Ten quantum particles joined as a tree with five leaves: bounds from springs

Ten distinguishable particles of mass 1, except that number 2 has mass 2, move in the three-dimensional continuum at zero total momentum. They are bonded along 1–2, 1–3, 1–6, 2–7, 2–10, 3–4, 3–5, 7–8, 8–9, and H = Σpᵢ²/2mᵢ + Σ_bonds v(r), with ħ = 1. Bound the ground-state energy E for v = ln r and v = r⁴.

Bounds are rounded outwards (lower ones down, upper ones up), and the constants in their formulas in the safe direction. Percentages come from the printed numbers.

If the kinetic energy is at least Σap², with each p conjugate to its bond, then E is at least the sum of the lowest levels e(a) of ap² + v. The naive split divides each particle's 1/2m equally among its bonds. Any springs kr²/2 on the bonds give a split that wastes nothing: if their ground state has ⟨r²⟩ = (3/2)D on a bond, then a = kD²/2 and p = Σₗ⟨rₗ·r⟩pₗ/⟨r²⟩ (optimized Hall–Post). In the tables D, a and e are rounded down in turn, and sums count each bond of a row. For k = 1 the normal modes' z = ω² solve (z − 1)(2z⁸ − 31z⁷ + 193z⁶ − 621z⁵ + 1107z⁴ − 1091z³ + 563z² − 135z + 11) = 0, and are 0.160, 0.403, 0.676, 1, 1.36, 2.06, 2.94, 3.38, 4.52, so Σω = ΣD ≈ 11.14.
bonds | naive a | D | a
1–2 | 1/6 + 1/12 = 1/4 | 1.04108 | 0.54192
1–3 | 1/6 + 1/6 = 1/3 | 1.20108 | 0.72129
1–6 | 1/6 + 1/2 = 2/3 | 1.31979 | 0.87092
2–7 | 1/12 + 1/4 = 1/3 | 1.09541 | 0.59996
2–10 | 1/12 + 1/2 = 7/12 | 1.18794 | 0.70560
3–4, 3–5 | 1/6 + 1/2 = 2/3 | 1.32591 | 0.87901
7–8 | 1/4 + 1/4 = 1/2 | 1.28412 | 0.82448
8–9 | 1/4 + 1/2 = 3/4 | 1.35691 | 0.92060

For v = ln r, scaling gives e(a) ≥ 1.04433 + (ln a)/2. The best springs obey k ∝ 1/D, solved by iteration (0.1 s) and rounded.
bond | naive e | e at k = 1 | tuned k | D | a | e
1–2 | 0.3511 | 0.73801 | 1 | 1.06455 | 0.56663 | 0.76030
1–3 | 0.4950 | 0.88097 | 0.78 | 1.36236 | 0.72384 | 0.88273
1–6 | 0.8415 | 0.97522 | 0.67 | 1.59542 | 0.85269 | 0.96465
2–7 | 0.4950 | 0.78888 | 0.92 | 1.15554 | 0.61422 | 0.80062
2–10 | 0.7748 | 0.86997 | 0.81 | 1.31674 | 0.70219 | 0.86755
3–4 (×2) | 0.8415 | 0.97985 | 0.65 | 1.63793 | 0.87191 | 0.97579
7–8 | 0.6977 | 0.94782 | 0.7 | 1.52370 | 0.81258 | 0.94055
8–9 | 0.9004 | 1.00296 | 0.62 | 1.71652 | 0.91339 | 0.99903
Summing over bonds gives E ≥ 6.2385 (naive), 8.16353 (k = 1) and 8.16701 (tuned k). Parabolas α + 0.392 kr²/2 that touch v lie above it, so envelope theory gives Σα + (3/2)Σω ≤ 1.0339 + 14.3790 × √0.392, and E ≤ 10.0366. A Gaussian with variances sD has ⟨H⟩ ≤ 3.5948/s + 4.5 ln s + 4.8869, so E ≤ 8.3763 at s = 0.799. Write it as exp(−ρ²/4s). Any function of this hyperradius ρ sees at most −0.53257∇² + 9 ln ρ − 9.7756 in 27 dimensions, the operator that reproduces those terms, so E ≤ 8.3484. On a tree, a product of two-body ground states has no cross terms, so E ≤ 3 e(3/4) + 6 e(1) ≤ 8.9676, as e(1) ≤ 1.04434.
Thus 8.16701 ≤ E ≤ 8.3484. Relative to ⟨T⟩ = 4.5, the three splits fall short by 47%, 4.1% and 4.0%, and the envelope misses by 38%. Tuning the springs closes 2% of the gap left at k = 1.

For v = r⁴, scaling gives e(a) ≥ 3.79967 a^(2/3). The best springs obey k ∝ D, solved by iteration (0.1 s) and rounded.
bond | naive e | e at k = 1 | tuned k | D | a | e
1–2 | 1.507 | 2.5256 | 0.83 | 1.13153 | 0.53134 | 2.4926
1–3 | 1.826 | 3.0559 | 0.92 | 1.25153 | 0.72051 | 3.0537
1–6 | 2.899 | 3.4652 | 0.98 | 1.33861 | 0.87801 | 3.4840
2–7 | 1.826 | 2.7028 | 0.86 | 1.17476 | 0.59342 | 2.6832
2–10 | 2.652 | 3.0115 | 0.92 | 1.24004 | 0.70734 | 3.0164
3–4 (×2) | 2.899 | 3.4866 | 0.98 | 1.34113 | 0.88132 | 3.4927
7–8 | 2.393 | 3.3409 | 0.97 | 1.30838 | 0.83025 | 3.3564
8–9 | 3.136 | 3.5957 | 1 | 1.35837 | 0.92258 | 3.6009
Summing over bonds gives E ≥ 22.037 (naive), 28.6708 (k = 1) and 28.6726 (tuned k). Parabolas α + 4.05 kr²/2 that touch v lie below it, so envelope theory gives Σα + (3/2)Σω ≥ −8.144 + 16.214 × √4.05, and E ≥ 24.486. A Gaussian with variances sD has ⟨H⟩ ≤ 4.0537/s + 220.67 s², so E ≤ 29.035 at s = 0.209. Functions of its hyperradius see at most −0.60055∇² + 0.28183 ρ⁴ in 27 dimensions, so E ≤ 28.969. On a tree, a product of two-body ground states has no cross terms, so E ≤ 3 e(3/4) + 6 e(1) ≤ 32.208, as e(1) ≤ 3.79968.
Thus 28.6726 ≤ E ≤ 28.969. Relative to the best upper bound, the three splits fall short by 24%, 1.0% and 1.0%, and the envelope misses by 15%. Tuning the springs closes under 1% of the gap left at k = 1.